Inner projections for two electrons on a 4-sphere

Two electrons on the surface of a 4-sphere in ℝ⁵ have H = −½(∇₁² + ∇₂²) + V, with V = 5/r along the chord r, for unit radius. For a radius of 5 bohr the energy is E/25 hartree. E is the third level of symmetry ³Pᵉ, whose states are functions of r times x₁y₂ − x₂y₁.

Bounds are rounded outwards (lower ones down, upper ones up). Gaps come from the printed numbers.

Write the state as f(r) times the free state with orbital momenta 1 and 1. On f, H = 4 + K + V, and means ⟨…⟩ have the weight r⁵(4 − r²)² on [0, 2]. Here Krᵏ = ¼k(k + 10) rᵏ − k(k + 4) rᵏ⁻², so Kr = −5/r + (11/4)r, Kr² = −12 + 6r² and Kr³ = −21r + (39/4)r³. Its levels are 0, 6, 14, 24, 36, … ⟨Krᵏ⟩ = 0 and ⟨r⟩ = 320/231 give ⟨r⁻¹⟩ = 16/21, ⟨r²⟩ = 2, ⟨r³⟩ = 1280/429, ⟨r⁴⟩ = 32/7, ⟨r⁵⟩ = 1024/143, ⟨r⁶⟩ = 80/7, ⟨r⁷⟩ = 4096/221, ⟨r⁸⟩ = 640/21 and ⟨r⁹⟩ = 16384/323.

Schwarz's inequality gives V ≥ |g⟩⟨g|/⟨g²/V⟩ for any g. Choosing g = (K − ε)f makes this weaker repulsion solvable: it lifts as many of K's levels above ε as the quadratic form G = ⟨fg⟩ + ⟨g²/V⟩ has negative directions. Try f = 1 − (7/6)r² + (7/24)r⁴, with Kf = 14 − (49/3)r² + (49/12)r⁴ and 1/V = r/5:
⟨f²⟩ = ⟨1 − (7/3)r² + (35/18)r⁴ − (49/72)r⁶ + (49/576)r⁸⟩ = 1 − 14/3 + 80/9 − 70/9 + 70/27 = 1/27
⟨rf²⟩ = ⟨r − (7/3)r³ + (35/18)r⁵ − (49/72)r⁷ + (49/576)r⁹⟩ = 320/231 − 8960/1287 + 17920/1287 − 25088/1989 + 12544/2907 = 142400/2909907.
So G = (28480/2909907)(ε − 14)² − (1/27)(ε − 14), negative from 14.000 to 17.784. Hence E − 4 ≥ 17.784.

At ε = 18.23, one of three levels must be lifted:
f = 1 + 15r − 23.6r² + 8.53r³
g = −75/r + 264.97 − 411.33r + 288.628r² − 72.3344r³
⟨fg⟩ ≈ −4.45333
⟨g²/V⟩ ≈ 4.45202.
G ≈ −0.00131 < 0, so E − 4 ≥ 18.23. Bazley's projection on 3, 4, 8, 16 and 32 of K's eigenfunctions gives 18.239, 18.492, 18.5607, 18.56400 and 18.5641601.

Building f from the first n of 1, r, r², …, with Rayleigh–Ritz in the same, encloses E − 4. Gaps are relative to V's shift of this level, about 4.56.
n | lower | upper | gap | time
6 | 18.564166413 | 18.564166458 | 9.9×10⁻⁷% | 20 ms
8 | 18.56416645272 | 18.56416645274 | 4.4×10⁻¹⁰% | 30 ms
So 22.56416645272 ≤ E ≤ 22.56416645274.